A few dressed operators in place of all of T1 and T2: 8 electrons in 7 orbitals of the singlet [CH]C1=NC1

The singlet C₃H₃N (SMILES [CH]C1=NC1, with its heavy atoms numbered from the left). Bond lengths in Å: C1–C2 1.26; C2–N 1.31; C1–H5 1.06. We keep 8 electrons in 7 localized RHF/6-31G* orbitals, and freeze the other 20. Filled in the mean field: 1 = σ(C1–H5), 2 = sp(N), 3 = π(C2–N), 4 = π(C1–C2). Empty: 5 = π*(C1–C2), 6 = π*(C1–C2–N), 7 = σ*(C1–H5).

H = Σ h_pq E_pq + ½ Σ (pq|rs)(E_pq E_rs − δ_qr E_ps), where E_pq = a_p†a_q + b_p†b_q, and a and b annihilate up and down electrons. Our bounds are for this finite model, defined by these rounded integrals, with h_pq = h_qp, (pq|rs) = (qp|rs) = (rs|pq) and all others zero. Repulsion integrals under 12 were replaced by their mean field. All energies are in millihartree.
h11 = −2997, h22 = −3102, h33 = −2873, h44 = −2690, h55 = −2579, h66 = −2456, h77 = −2008, h12 = −2, h13 = 5, h14 = 48, h16 = −16, h17 = −271, h23 = −16, h24 = 4, h25 = 11, h34 = −44, h35 = 46, h36 = −96, h37 = 26, h46 = −4, h47 = 30, h56 = 5, h57 = −22, h67 = 91
(11|11) = 701, (11|22) = 166, (11|33) = 190, (11|44) = 429, (11|55) = 462, (11|66) = 317, (11|77) = 656, (22|22) = 725, (22|33) = 531, (22|44) = 215, (22|55) = 245, (22|66) = 360, (22|77) = 161, (33|33) = 551, (33|44) = 257, (33|55) = 273, (33|66) = 413, (33|77) = 184, (44|44) = 510, (44|55) = 462, (44|66) = 415, (44|77) = 417, (55|55) = 521, (55|66) = 404, (55|77) = 444, (66|66) = 505, (66|77) = 307, (77|77) = 672
(14|14) = 30, (15|15) = 41, (16|16) = 18, (17|17) = 156, (23|23) = 63, (25|25) = 26, (26|26) = 24, (34|34) = 13, (36|36) = 91, (45|45) = 27, (46|46) = 94, (47|47) = 21, (56|56) = 14, (57|57) = 28
(11|13) = −20, (11|14) = −20, (11|16) = 51, (11|17) = 16, (11|25) = 47, (11|36) = −49, (11|37) = 17, (11|46) = 86, (11|47) = −15, (11|67) = 17, (22|16) = −12, (22|17) = 20, (22|25) = −92, (22|34) = −20, (22|35) = −16, (22|36) = 129, (22|37) = −20, (22|46) = −58, (33|14) = 14, (33|16) = −17, (33|17) = 24, (33|25) = −45, (33|35) = −15, (33|36) = 83, (33|37) = −20, (33|46) = −73, (44|14) = −12, (44|17) = 95, (44|25) = 39, (44|36) = −67, (44|46) = 69, (55|17) = 106, (55|25) = 43, (55|36) = −53, (55|46) = 54, (55|67) = 17, (66|13) = 12, (66|14) = 13, (66|16) = −18, (66|17) = 64, (66|34) = 25, (66|36) = −45, (66|46) = −44, (77|13) = −18, (77|14) = −20, (77|16) = 44, (77|17) = −20, (77|25) = 44, (77|36) = −46, (77|37) = 19, (77|46) = 87, (77|47) = −14, (77|67) = 14
(14|46) = −22, (14|47) = 22, (15|45) = −15, (15|57) = 30, (16|46) = 12, (17|25) = 13, (17|36) = −12, (17|46) = 29, (17|67) = 16, (23|26) = 37, (25|36) = −32, (25|46) = 19, (34|36) = −25, (34|46) = −23, (45|57) = −12, (46|47) = −13

Can we bound the energy E of the lowest singlet to within 1.5 with a few well-chosen sums of cubic operators? The variational 2-RDM (two-electron reduced density matrix) lower bound, or bootstrap, is a semidefinite program. Its unknowns are the one- and two-body moments (expectation values), and it minimizes ⟨H⟩ under conditions that the true state meets. The moments that it finds, the minimizer, need not be those of any state. They can be taken real, and averaged over spin rotations. We start with the sum rules ⟨N⟩ = 8, ⟨E_pq N⟩ = 8⟨E_pq⟩ and ⟨S²⟩ = 0, and with ⟨O†O⟩ ≥ 0 for every O that removes two electrons (the P condition), adds two (Q) or moves one (G). The three-index conditions T1 and T2 are large, so we impose them only on a few chosen operators, such as eigenvectors of their matrices at the current minimizer. Each can give a separate inequality, or a row of a small matrix, which covers their combinations too. At each step we try further conditions, shortlist them by their results, and from that list keep the cheapest that meets the target, or else the cheapest that gains at least nine tenths as much as the best.

For orbital 1, say, α1 = a1†a1, β1 = b1†b1, α1′ = 1 − α1, n1 = E11, m1 = 2 − n1, S1 is its spin, and z1 and d1 project on zero and double occupation. A configuration lists the number of electrons in each orbital. The upper bound comes from a truncated configuration-interaction (CI) trial state, here multireference CISD (up to two electrons moved from 2222000, 2220020 or 0222002), at −13937.45. Its main configurations, with their weights rounded down, are 2222000 96.5%, 2220020 0.89%, 0222002 0.64%, 2202020 0.60%, 2112110 0.21%, 2220200 0.20%. We build several such states with the help of full CI, which is affordable here, and pick one with a small error. Full CI also guides the search, by showing how much is left to gain. Numbers are computed in floating point unless they are called proved. Proved bounds are rounded outwards. Unproved energies and gains can be off by 1 in their last digit, as we round them so that they add up. Working uses the printed numbers, an expectation value given without working uses the unrounded moments, and a 0 may be a small number rounded.

Step 1. P, Q and G give −13944.27, which leaves a gap of 6.82. We show a few of the moments, rounded, in units of 10⁻⁴. We mostly pick ones that differ a lot from the trial state's, or that a test below depends on.
moment | meaning | trial state | minimizer
n5 | electrons in π*(C1–C2) | 119 | 305
m1n5 | holes in σ(C1–H5) times electrons in π*(C1–C2) | 34 | 216
m1n7 | holes in σ(C1–H5) times electrons in σ*(C1–H5) | 278 | 360
m4n5 | holes in π(C1–C2) times electrons in π*(C1–C2) | 113 | 428
n5n6 | electrons in π*(C1–C2) times electrons in π*(C1–C2–N) | 45 | 317
E71² | a pair from σ(C1–H5) to σ*(C1–H5) | −1619 | −1745
E52E63 | electrons from sp(N) to π*(C1–C2) and from π(C2–N) to π*(C1–C2–N) | 929 | 1242
Against the trial state, the minimizer changes the terms of H that move no electrons by +11.3. Among the others, it saves most on moving two electrons from sp(N) and π(C2–N) to π*(C1–C2) and π*(C1–C2–N) (−2.0), then a pair from σ(C1–H5) to σ*(C1–H5) (−2.0), then two electrons from σ(C1–H5) and π(C1–C2) to π*(C1–C2) (−1.8).
With K = n5 + n6 + n7 electrons excited, ⟨K(K − 1)⟩/⟨K⟩ would be 1 for double excitations alone. It is 1.00 in the trial state and 2.10 in the minimizer, whose excitations come in larger bunches.

Erdahl's T1 condition is ⟨O†O + OO†⟩ ≥ 0 for any sum O of products of three annihilators. The three-body terms cancel. T2 is like T1, but for products of a creator followed by two annihilators.
We count one eigenvector for each spin multiplet, and mark the quartets with a star. T1's lowest eigenvalues are −75, −61, −49, −47, −42, −35, −34, −34, −31, −29, −25, −22, −20. T2's lowest eigenvalues are −134, −119, −106, −101, −87, −79, −76, −74, −72, −71*, −69, −64, −63. The lowest eigenvector of T2 begins 0.35 a6†a6b4 − 0.34 a5†a5b4 + 0.34 b6†b6b4 − 0.34 b5†b5b4 + 0.29 a3†b4a4. These terms carry 55% of its weight, and on their own give ⟨O†O + OO†⟩ = 86, so the small terms are what makes it negative.

To find the numbered tests, we scan thousands of simple three-index inequalities at the minimizer, and pick a few that it breaks, favouring short ones with a large estimated gain.

(1) This tests the amplitude for moving a pair from π*(C1–C2) to σ*(C1–H5) with the T1 operators u = a1a7b7, v = a1a5b5 and w = a1a6b6, writing (u,v) for ⟨u†v + vu†⟩.
(u,u) = ⟨α1α7β7 + α1′α7′β7′⟩ = ⟨½ m1 + d7 − ½ m1n7⟩ = ½(190) + 90 − ½(360) = 5
(v,v) = ⟨α1α5β5 + α1′α5′β5′⟩ = ⟨½ m1 + d5 − ½ m1n5⟩ = ½(190) + 93 − ½(216) = 80
(w,w) = ⟨α1α6β6 + α1′α6′β6′⟩ = ⟨½ m1 + d6 − ½ m1n6⟩ = ½(190) + 188 − ½(88) = 239
(u,v) = ⟨a7†b7†b5a5⟩ = ⟨½ E75²⟩ = ½(77) = 38.5
(u,w) = ⟨a7†b7†b6a6⟩ = ⟨½ E76²⟩ = ½(83) = 41.5
(v,w) = ⟨a6†b6†b5a5⟩ = ⟨½ E65²⟩ = ½(76) = 38
For O = 9u − 3v − w, (O,O) = 81(5) + 9(80) + 239 − 54(38.5) − 18(41.5) + 6(38) = −1234, which is impossible. The trial state gives 546.

T2′ extends T2 by letting each of its two squares add its own single annihilators, on any of the same orbitals, to O. Three sets in braces give the orbitals for each of O's three factors. Eigenvectors halfway to the trial state are taken at the mean of its moments and the minimizer's. Hastings's perturbative operators are [T, a_p] for empty p and [T†, a_p] for filled p, where T = ½ Σ (pi|qj) E_pi E_qj/(ε_i + ε_j − ε_p − ε_q), over filled i, j and empty p, q, has the double excitations of first-order perturbation theory, and ε is the diagonal of the Fock matrix.
A condition's cost is its number of Lagrange multipliers: one for an equation or inequality, and r(r + 1)/2 for each spin block with r rows, which makes 3724 for P, Q and G. Its gain is the rise in the bound when we add it and solve again.
To search for good orbitals for a type of condition, we estimate the gains of many choices, solve with up to three of the most promising, and list the best. Other candidates may just take the orbitals of a numbered test. In all we solve with 14 conditions, and list 12.
condition | cost | gain
lowest T1 eigenvector | 1 | 0.72
lowest T2 eigenvector | 1 | 1.08
(1) with any coefficients | 6 | 0.32
11 lowest T1 eigenvectors as separate inequalities | 11 | 1.39
11 lowest T2 eigenvectors as separate inequalities | 11 | 1.51
22 lowest T1 eigenvectors as separate inequalities | 22 | 1.42
11 lowest T2 eigenvectors as one matrix | 56 | 1.87
11 lowest T2 eigenvectors halfway to the trial state as one matrix | 56 | 2.43
11 lowest T1 eigenvectors as one matrix | 66 | 1.97
T1 on {5,7}{1,4,5}{1,4,7} | 181 | 1.18
T2′ on the commutators [H, a_p] | 231 | 0.00
T2′ on the perturbative operators | 231 | 1.44
We keep the 11 lowest T2 eigenvectors halfway to the trial state as one matrix, and the gap falls to 4.39.

Step 2.
moment | meaning | trial state | minimizer
n5 | electrons in π*(C1–C2) | 119 | 229
m1n7 | holes in σ(C1–H5) times electrons in σ*(C1–H5) | 278 | 329
m4n7 | holes in π(C1–C2) times electrons in σ*(C1–H5) | 43 | 146
n5n7 | electrons in π*(C1–C2) times electrons in σ*(C1–H5) | 4 | 104
E63 | an electron from π(C2–N) to π*(C1–C2–N) | −255 | −241
⟨K(K − 1)⟩/⟨K⟩ is 1.55, against 1.00 in the trial state.

T1's lowest eigenvalues are −30, −29, −25, −22, −20, −19, −17*, −16*, −15, −14, −13, −12, −10. T2's lowest eigenvalues are −45, −41, −41, −38, −37, −36, −33, −33, −32, −31, −30*, −30, −30. The lowest eigenvector of T2 begins 0.36 b6†b6b4 + 0.28 a6†a6b4 + 0.27 b1†b4b1 − 0.27 b7†b7b4 − 0.25 b3†b4b3. These terms carry 42% of its weight, and on their own give ⟨O†O + OO†⟩ = 56.

(2) This tests the spins and occupations of σ(C1–H5), π(C1–C2) and σ*(C1–H5) with the T1 operators u = a1b4a7 and v = b1a4a7.
(u,u) = ⟨α1β4α7 + α1′β4′α7′⟩ = ⟨½ n7 + ¼ m1m4 − ¼ m1n7 − ¼ m4n7 − ⅓ S1·S4 + ⅓ S1·S7 − ⅓ S4·S7⟩ = ½(189) + ¼(68) − ¼(329) − ¼(146) − ⅓(−11) + ⅓(−6) − ⅓(6) ≈ −7.6, which is already impossible
(v,v) = ⟨β1α4α7 + β1′α4′α7′⟩ = ⟨½ n7 + ¼ m1m4 − ¼ m1n7 − ¼ m4n7 − ⅓ S1·S4 − ⅓ S1·S7 + ⅓ S4·S7⟩ = ½(189) + ¼(68) − ¼(329) − ¼(146) − ⅓(−11) − ⅓(−6) + ⅓(6) ≈ 0.4
(u,v) = ⟨−a1†b4†b1a4⟩ = ⟨⅔ S1·S4⟩ = ⅔(−11) ≈ −7.3
For O = u + v, (O,O) = −7.6 + 0.4 + 2(−7.3) = −21.8, which is impossible. The trial state gives 7.9.

We solve with 11 conditions, and list 10.
condition | cost | gain
lowest T1 eigenvector | 1 | 0.22
lowest T2 eigenvector | 1 | 0.51
T1 on {1}{4}{7} | 4 | 0.09
11 lowest T1 eigenvectors as separate inequalities | 11 | 0.58
11 lowest T2 eigenvectors as separate inequalities | 11 | 0.71
22 lowest T1 eigenvectors as separate inequalities | 22 | 0.59
11 lowest T1 eigenvectors as one matrix | 48 | 0.85
11 lowest T2 eigenvectors as one matrix | 56 | 1.01
11 lowest T2 eigenvectors in one matrix with those kept | 213 | 1.25
T1 on {1,4}{1,4,5}{3,6,7} | 345 | 0.59
We keep the 11 lowest T2 eigenvectors in one matrix with those kept, and the gap falls to 3.14.

Step 3.
moment | meaning | trial state | minimizer
m4 | holes in π(C1–C2) | 292 | 340
n5 | electrons in π*(C1–C2) | 119 | 196
m1n7 | holes in σ(C1–H5) times electrons in σ*(C1–H5) | 278 | 309
E63 | an electron from π(C2–N) to π*(C1–C2–N) | −255 | −222
E75² | a pair from π*(C1–C2) to σ*(C1–H5) | 52 | 69
⟨K(K − 1)⟩/⟨K⟩ is 1.28, against 1.00 in the trial state.

T1's lowest eigenvalues are −16, −15, −13, −12, −10, −9.2, −9.0*, −8.2, −7.1, −6.9*, −5.9, −5.5, −4.9. T2's lowest eigenvalues are −23, −21, −20, −19, −18, −17, −17, −16, −15*, −15, −15, −14, −14. The lowest eigenvector of T2 begins 0.42 a6†a7b1 + 0.31 b6†b7b1 − 0.24 b1†b4b1 + 0.23 a7†b7a6 − 0.23 a4†a7b1. These terms carry 44% of its weight, and on their own give ⟨O†O + OO†⟩ = 573.

(3) This tests the amplitude for moving a pair from π*(C1–C2) to σ*(C1–H5) with the T1 operators u = a1a7b7 and v = a1a5b5.
(u,u) = ⟨α1α7β7 + α1′α7′β7′⟩ = ⟨½ m1 + d7 − ½ m1n7⟩ = ½(170) + 74 − ½(309) = 4.5
(v,v) = ⟨α1α5β5 + α1′α5′β5′⟩ = ⟨½ m1 + d5 − ½ m1n5⟩ = ½(170) + 50 − ½(80) = 95
(u,v) = ⟨a7†b7†b5a5⟩ = ⟨½ E75²⟩ = ½(69) = 34.5
For O = 3u − v, (O,O) = 9(4.5) + 95 − 6(34.5) = −71.5, which is impossible. The trial state gives 47.

We solve with 13 conditions, and list 11.
condition | cost | gain
(3) with any coefficients | 3 | 0.08
11 lowest T1 eigenvectors as separate inequalities | 11 | 0.35
11 lowest T2 eigenvectors as separate inequalities | 11 | 0.37
11 lowest T1 eigenvectors as one matrix | 48 | 0.47
11 lowest T1 eigenvectors halfway to the trial state as one matrix | 48 | 0.59
11 lowest T2 eigenvectors as one matrix | 56 | 0.49
T1 on {1}{3,5,7}{1,3,5,7} | 84 | 0.16
22 lowest T1 eigenvectors as one matrix | 168 | 0.63
22 lowest T2 eigenvectors as one matrix | 181 | 0.67
T2′ on the commutators [H, a_p] | 231 | 0.00
11 lowest T2 eigenvectors in one matrix with those kept | 471 | 0.80
We keep the 11 lowest T2 eigenvectors in one matrix with those kept, and the gap falls to 2.34.

Step 4. The unit is now 10⁻⁵.
moment | meaning | trial state | minimizer
n5 | electrons in π*(C1–C2) | 1187 | 1603
z2 | sp(N) empty | 32 | 74
S2·S5 | spin correlation of sp(N) and π*(C1–C2) | −399 | −548
E63 | an electron from π(C2–N) to π*(C1–C2–N) | −2550 | −2420
E52E63 | electrons from sp(N) to π*(C1–C2) and from π(C2–N) to π*(C1–C2–N) | 9286 | 10835
Against the trial state, the minimizer changes the terms of H that move no electrons by +4.26. Among the others, it saves most on moving an electron from π(C2–N) to π*(C1–C2–N) (−1.13), then two electrons from sp(N) and π(C2–N) to π*(C1–C2) and π*(C1–C2–N) (−0.99), then an electron from sp(N) to π*(C1–C2) (−0.85).
⟨K(K − 1)⟩/⟨K⟩ is 1.19, against 1.00 in the trial state.

T1's lowest eigenvalues are −90, −77, −68, −58, −54, −51, −50*, −45*, −44, −41, −39, −32, −25. T2's lowest eigenvalues are −121, −117, −117, −108, −108, −101, −97, −92, −89, −88*, −85, −82, −80. The lowest eigenvector of T2 begins 0.32 a1†a6b1 + 0.31 b6†b7b1 + 0.25 a4†b7a1 + 0.24 a1†a4b1 − 0.24 a4†a7b1. These terms carry 38% of its weight, and on their own give ⟨O†O + OO†⟩ = 38.

(4) This tests a diagonal element of T2 on sp(N) and π*(C1–C2), with u = b2†a2a5.
(u,u) = ⟨α2β2′α5 + α2′β2α5′⟩ = ⟨½ m2 − z2 + ⅔ S2·S5⟩ = ½(841) − 74 + ⅔(−548) ≈ −18.8, which is impossible. The trial state gives 0.6.

We solve with 12 conditions, and list 10.
condition | cost | gain
lowest T2 eigenvector | 1 | 0.10
(4) alone | 1 | 0.02
11 lowest T1 eigenvectors as separate inequalities | 11 | 0.16
11 lowest T2 eigenvectors as separate inequalities | 11 | 0.19
22 lowest T1 eigenvectors as separate inequalities | 22 | 0.17
11 lowest T1 eigenvectors as one matrix | 48 | 0.20
11 lowest T1 eigenvectors halfway to the trial state as one matrix | 48 | 0.26
11 lowest T2 eigenvectors as one matrix | 56 | 0.24
T1 on {1,4}{1,5,7}{4,5,7} | 181 | 0.05
11 lowest T2 eigenvectors in one matrix with those kept | 830 | 0.42
We keep the 11 lowest T2 eigenvectors in one matrix with those kept, and the gap falls to 1.92.

Step 5. The unit is now 10⁻⁴.
moment | meaning | trial state | minimizer
m2 | holes in sp(N) | 60 | 82
n5 | electrons in π*(C1–C2) | 119 | 156
z2 | sp(N) empty | 3 | 7
S2·S5 | spin correlation of sp(N) and π*(C1–C2) | −40 | −53
E63 | an electron from π(C2–N) to π*(C1–C2–N) | −255 | −235

T1's lowest eigenvalues are −6.3, −5.5, −4.3, −3.7, −3.3, −2.7*, −2.5, −2.3, −2.2, −1.7, −1.7*, −1.6*, −1.5. T2's lowest eigenvalues are −7.7, −7.4, −7.0, −6.8, −6.5, −6.2, −6.0, −5.8, −5.7, −5.7*, −5.4, −5.2, −5.0. The lowest eigenvector of T2 begins 0.26 a2†b7a1 − 0.24 b7†b7b5 + 0.23 a6†b7a1 + 0.23 a1†b5a1 − 0.21 a7†b7a3. These terms carry 28% of its weight, and on their own give ⟨O†O + OO†⟩ = 532.

(5) This tests the amplitude for moving an electron from sp(N) to π*(C1–C2) with the T2 operators u = b2†a2a5 and v = b5†a2a5.
(u,u) = ⟨α2β2′α5 + α2′β2α5′⟩ = ⟨½ m2 − z2 + ⅔ S2·S5⟩ = ½(82) − 7 + ⅔(−53) ≈ −1.3, which is already impossible
(v,v) = ⟨α2α5β5′ + α2′α5′β5⟩ = ⟨½ n5 − d5 + ⅔ S2·S5⟩ = ½(156) − 40 + ⅔(−53) ≈ 2.7
(u,v) = ⟨b5†b2α2′ − b5†b2α5⟩ = ⟨−½ E52n5 + ½ E52m2⟩ = −½(−21) + ½(−19) = 1
For O = 5u − v, (O,O) = 25(−1.3) + 2.7 − 10(1) ≈ −40, which is impossible. The trial state gives 1.6.

We solve with 12 conditions, and list 10.
condition | cost | gain
(5) alone | 1 | 0.01
11 lowest T1 eigenvectors as separate inequalities | 11 | 0.09
11 lowest T2 eigenvectors as separate inequalities | 11 | 0.11
18 lowest T1 eigenvectors as separate inequalities | 18 | 0.09
11 lowest T1 eigenvectors halfway to the trial state as one matrix | 42 | 0.13
11 lowest T1 eigenvectors as one matrix | 48 | 0.11
11 lowest T2 eigenvectors halfway to the trial state as one matrix | 48 | 0.17
11 lowest T2 eigenvectors as one matrix | 56 | 0.15
T2 on {1,2,5}†{2}{1,4,5} | 216 | 0.01
11 lowest T2 eigenvectors in one matrix with those kept | 1290 | 0.26
We keep the 11 lowest T2 eigenvectors in one matrix with those kept, and the gap falls to 1.66.

Step 6.
moment | meaning | trial state | minimizer
m3 | holes in π(C2–N) | 156 | 183
n5 | electrons in π*(C1–C2) | 119 | 151
n6 | electrons in π*(C1–C2–N) | 392 | 423
E63 | an electron from π(C2–N) to π*(C1–C2–N) | −255 | −237
E52E63 | electrons from sp(N) to π*(C1–C2) and from π(C2–N) to π*(C1–C2–N) | 929 | 1056
⟨K(K − 1)⟩/⟨K⟩ is 1.15, against 1.00 in the trial state.

T1's lowest eigenvalues are −3.8, −3.2, −2.9, −2.7, −2.2, −1.9*, −1.8, −1.4*, −1.1, −0.9, −0.5, −0.5*, −0.1. T2's lowest eigenvalues are −4.7, −4.7, −4.3, −4.1, −3.8, −3.8, −3.7, −3.6, −3.6*, −3.5, −3.4*, −3.3, −3.2.

We solve with 10 conditions, and list 9.
condition | cost | gain
lowest T1 eigenvector | 1 | 0.03
11 lowest T1 eigenvectors as separate inequalities | 11 | 0.06
11 lowest T2 eigenvectors as separate inequalities | 11 | 0.11
13 lowest T1 eigenvectors as separate inequalities | 13 | 0.07
T2 on {2,5}†{2}{5} | 13 | 0.02
11 lowest T2 eigenvectors halfway to the trial state as one matrix | 38 | 0.15
11 lowest T1 eigenvectors as one matrix | 48 | 0.08
11 lowest T2 eigenvectors as one matrix | 48 | 0.13
11 lowest T2 eigenvectors in one matrix with those kept | 1798 | 0.22
We keep the 11 lowest T2 eigenvectors in one matrix with those kept, and the gap falls to 1.44.

These six additions cost 4658, and meet the target. Leaving out each addition in turn would lose 0.00, 0.00, 0.00, 0.00, 0.00 and 0.22. So step 5's addition, the costliest that the target can spare, could now be dropped, which would save 1290 and leave a gap of 1.44. For comparison, P, Q and G would leave 2.28 with all of T1 at a cost of 6958, or 0.74 with all of T2′ at a cost of 74781.

For the conditions that we kept, the Lagrange multipliers write H as a constant plus terms with nonnegative expectation values (a sum-of-squares certificate, too long to print). Rounding them and the trial state, checking in exact arithmetic and rounding the result outwards proves −13938.89 ≤ E ≤ −13937.44.
Evaluating the certificate in the trial state shows where the remaining gap is, rounded so as to add up: 0.02 in P, 0.39 in Q, 0.45 in G, 0.03 in step 5's addition and 0.55 in step 6's addition. The other conditions have under 0.01 each. Full CI gives −13938.12, so 0.67 of the gap is the trial state's own error.